A lower bound on the ³P energy of W⁶⁸⁺ from three moments of the distance between electrons

In W⁶⁸⁺, N = 6 electrons move around a fixed nucleus of charge Z = 74. In atomic units their nonrelativistic Hamiltonian is H = Σ h_i + Σ 1/r_ij, with h = −½∇² − Z/r and the second sum over the 15 pairs. We bound E, the lowest energy with total spin S = 1, orbital angular momentum L = 1 and even parity, in the continuum and not just in a basis set. H conserves those and the z components of S and L, so we fix them all. States and levels of H always mean those of this sector. Working is shown rounded, but the final bounds have been verified in interval arithmetic from the exact integrals. Bounds on E are rounded outwards, and the windows between them come from the printed numbers. Some other working uses unrounded values, so its last digits may not match, and a number printed as zero may only be small.

Shells and pairs
The levels of h are −Z²/2n², which is −2738 for the K shell (1s) and −684.5 for the L shell (2s and 2p). Call everything orthogonal to them external, or X. There h ≥ −Z²/18 = −304.2. The lowest occupation of the shells is K²L⁴, with a one-electron energy of −(3/2)Z² = −8214. It has two ³P terms, from the configurations A = 1s² 2s² 2p² and B = 1s² 2p⁴.

The mean of any function of r₁₂ in a pair state is a combination of the direct and exchange radial integrals F^k and G^k of its k-th Legendre component. For Z = 1 these are:
integral | r₁₂ | 1/r₁₂ | 1/r₁₂²
F⁰(1s,1s) | 35/16 | 5/8 | 2/3
F⁰(1s,2s) | 1007/162 | 17/81 | 0.09007
G⁰(1s,2s) | −896/19683 | 16/729 | 512/10935
F⁰(1s,2p) | 2549/486 | 59/243 | 0.08833
G¹(1s,2p) | −896/2187 | 112/2187 | 256/3645
F⁰(2s,2s) | 2167/256 | 77/512 | 4/105
F⁰(2s,2p) | 2001/256 | 83/512 | 17/420
G¹(2s,2p) | −837/256 | 45/512 | 3/56
F⁰(2p,2p) | 1815/256 | 93/512 | 11/210
F²(2p,2p) | −165/256 | 45/512 | 2/21

They scale as 1/Z, Z and Z². Here are the pair states at Z = 74, with the mean number of pairs that the ³P terms have in each.
pair | number in A | number in B | integrals | ⟨r₁₂⟩ | ⟨1/r₁₂⟩ | ⟨1/r₁₂²⟩
1s² ¹S | 1 | 1 | F⁰ | 0.02956 | 46.25 | 3651
1s2s ¹S | 1 | 0 | F⁰ + G⁰ | 0.08339 | 17.16 | 749.6
1s2s ³S | 3 | 0 | F⁰ − G⁰ | 0.08462 | 13.91 | 236.8
1s2p ¹P° | 1 | 2 | F⁰ + (1/3)G¹ | 0.06903 | 19.23 | 611.9
1s2p ³P° | 3 | 6 | F⁰ − (1/3)G¹ | 0.07272 | 16.70 | 355.5
2s² ¹S | 1 | 0 | F⁰ | 0.1144 | 11.13 | 208.6
2s2p ¹P° | 1 | 0 | F⁰ + (1/3)G¹ | 0.09090 | 14.16 | 319.4
2s2p ³P° | 3 | 0 | F⁰ − (1/3)G¹ | 0.1204 | 9.828 | 123.9
2p² ¹S | 0 | 1/3 | F⁰ + (2/5)F² | 0.09232 | 16.04 | 495.4
2p² ³P | 1 | 4 | F⁰ − (1/5)F² | 0.09755 | 12.14 | 182.5
2p² ¹D | 0 | 5/3 | F⁰ + (1/25)F² | 0.09546 | 13.70 | 307.7
The pairs 2s² ¹S and 2p² ¹S have the same symmetry. The element between them, −G¹(2s,2p)/√3, is 0.02551 for r₁₂, −3.755 for 1/r₁₂ and −169.4 for 1/r₁₂². That is all that connects A and B, with a factor √3/3.

The upper bound
Summed over the pairs, the repulsion is 46.25 + 17.16 + 3·13.91 + 19.23 + 3·16.70 + 11.13 + 14.16 + 3·9.828 + 12.14 = 241.4 in A, likewise 261.7 in B, and −2.2 between them. The lower eigenvalue of that matrix is 241.2, so the hydrogenic state has the energy −7972.8. With Z − q in place of Z in its orbitals, it has −(3/2)(Z² − q²) + 3.259(Z − q). That is least at q = 1.09, and gives E ≤ −7974.6. Hydrogenic orbitals with the separate charges 73.7 for 1s, 72.4 for 2s and 71.5 for 2p, made orthogonal in order of n, give E ≤ −7975.4 from A alone.

A first lower bound
Bazley's inequality says that 1/r₁₂ ≥ Π(Π r₁₂ Π)⁻¹Π for any projector Π on pair states. For each pair we may choose Π according to where the other electrons are, since that commutes with everything that acts on the pair. Take Π to project on the KK, KL or LL pair states, whichever makes the number of K electrons 2. The resulting Hamiltonian conserves the occupation of the shells. With two K electrons, each pair within the K and L shells keeps a repulsion of 1/⟨r₁₂⟩. The exception is 2s² ¹S with 2p² ¹S, whose 2 × 2 matrix has to be inverted. That gives them 9.316 and 11.54, with −2.574 between them. All other pairs keep nothing.

In K²L⁴ the repulsion kept is 33.83 + 11.99 + 3·11.82 + 14.49 + 3·13.75 + 9.316 + 11.00 + 3·8.309 + 10.25 = 192.5 in A, likewise 207.6 in B, and −1.5 between them. The lower eigenvalue of that matrix is 192.4, which gives an energy of −8021.6. In K²L³X, the K and L electrons must have spin 1/2 or 3/2. Of such terms, 1s² 2s² 2p with 1s² 2p³ ²P° keeps the least repulsion, 33.83 + 11.99 + 3·11.82 + (1/2)·14.49 + (3/2)·13.75 + 9.316 + (1/2)·11.00 + (3/2)·8.309 = 136.4 in 1s² 2s² 2p, likewise 149.2 in 1s² 2p³, and −2.1 between them. The lower eigenvalue of that matrix is 136.1. In the same way, each other occupation that occurs in the sector has a floor under its energy.
occupation | one-electron energy ≥ | lowest term | repulsion kept | floor
K²L³X | −7833.7 | 1s² 2s² 2p with 1s² 2p³ ²P° | 136.1 | −7697.6
K²L²X² | −7453.4 | 1s² 2s² with 1s² 2p² ¹S | 90.0 | −7363.4
KL⁵ | −6160.5 | – | 0 | −6160.5
KL⁴X | −5780.2 | – | 0 | −5780.2
KL³X² | −5399.9 | – | 0 | −5399.9
L⁶ | −4107.0 | – | 0 | −4107.0
L⁵X | −3726.7 | – | 0 | −3726.7
L⁴X² | −3346.4 | – | 0 | −3346.4
Of the remaining occupations that symmetry doesn't rule out, K²LX³ has the lowest floor, −7015.6.
Every floor is higher, so E ≥ −8021.7.

Spending the spare energy
The other occupations have energy to spare, and we can trade it for more repulsion in the lowest one. Write V = 1/r₁₂, W = Π(Π r₁₂ Π)⁻¹Π and Q = 1 − Π. Bazley's inequality loses Δ = ΠVΠ − W. For any operator Y, expanding (1 − r₁₂Y)†V(1 − r₁₂Y) ≥ 0 gives V ≥ Y + Y† − Y†r₁₂Y. With Y = (1 − τ)W + τVΠ, that is V ≥ ΠVΠ − (1 − τ)²Δ + τ(QVΠ + ΠVQ). The last term takes the pair out of Π, and we remove it by completing a square with any κ > 0:
V ≥ ΠVΠ − (1 − τ)²Δ − τ²σ²/κ − κQ, where σ² = ΠV²Π − (ΠVΠ)².
The best τ is Δκ/(Δκ + σ²), which recovers τΔ. In return, a pair that is outside Π now attracts with strength κ. We use this only where the other electrons' shells are those of K²L⁴ less a pair in Π, with its own κ and τ for KK, KL and LL pairs, and keep Bazley's inequality elsewhere.

For example, 1s2p ³P° has Δ = 16.70 − 1/0.07272 = 2.95 and σ² = 355.5 − 16.70² = 76.5. For small κ a class of pairs recovers about κΔ²/σ². Summed over the pairs:
pairs | Δ | σ² | Δ²/σ² in A
KK | 12.4 | 1512 | 0.10
KL | 25.0 in A, 27.2 in B | 1057 in A, 943 in B | 0.59
LL | 11.4 in A, 14.4 in B, −0.682 between | 306 in A, 415 in B, −38.9 between | 0.43

Each other occupation pays for every pair whose removal leaves the same shells as removing a pair from K²L⁴. Its spare energy, the height of its floor above −8021.6, has to cover both that payment and the gain in the bound.
occupation | spare energy | payment
K²L³X | 324.0 | 2κ_KL + 3κ_LL
K²L²X² | 658.2 | κ_LL
KL⁵ | 1861 | 5κ_KK + 10κ_KL
KL⁴X | 2241 | κ_KK + 4κ_KL
KL³X² | 2622 | κ_KL
L⁶ | 3915 | 15κ_KK
L⁵X | 4295 | 5κ_KK
L⁴X² | 4675 | κ_KK

The occupation with the least to spare for each payment is K²L³X. A unit of its spare energy buys at first 0.59/2 = 0.30 from KL pairs or 0.43/3 = 0.14 from LL pairs. It pays nothing for KK pairs, so only the other occupations limit κ_KK. We optimize the prices in several forms, to two digits, and note which occupation has the least left over.
form | κ_KK | κ_KL | κ_LL | least left over | gain
all equal | 59 | 59 | 59 | K²L³X | 26.5
only KK pairs | 260 | 0 | 0 | L⁶ | 8.5
only KK and KL pairs | 140 | 110 | 0 | KL⁵ | 24.8
only KK and LL pairs | 250 | 0 | 100 | K²L³X | 17.3
all free | 200 | 81 | 43 | K²L³X | 31.2

The proof
KK pairs: σ²/κ is 1512/200 = 7.56, so take τ = 0.62 ≈ 12.4/(12.4 + 7.56). The loss is 0.38²·12.4 + 0.62²·7.56 = 4.70.
KL pairs: σ²/κ is 1057/81 = 13.1, so take τ = 0.66 ≈ 25.0/(25.0 + 13.1). The loss is 0.34²·25.0 + 0.66²·13.1 = 8.58 in A, 8.22 in B.
LL pairs: σ²/κ is 306/43 = 7.13, so take τ = 0.62 ≈ 11.4/(11.4 + 7.13). The loss is 0.38²·11.4 + 0.62²·7.13 = 4.39 in A, 5.80 in B, −0.446 between.
So K²L⁴ keeps a repulsion of 223.7 in A, 243.0 in B and −1.7 between them, with the lower eigenvalue 223.6, for an energy of −7990.4. After paying, the lowest other floors are −7697.6 − 2·81 − 3·43 = −7988.6 for K²L³X, −6160.5 − 5·200 − 10·81 = −7970.5 for KL⁵ and −7363.4 − 43 = −7406.4 for K²L²X².

Result
−7990.5 ≤ E ≤ −7975.4. The window of 15.1 is 6.3% of the hydrogenic state's repulsion, where Bazley's inequality alone left 46.3.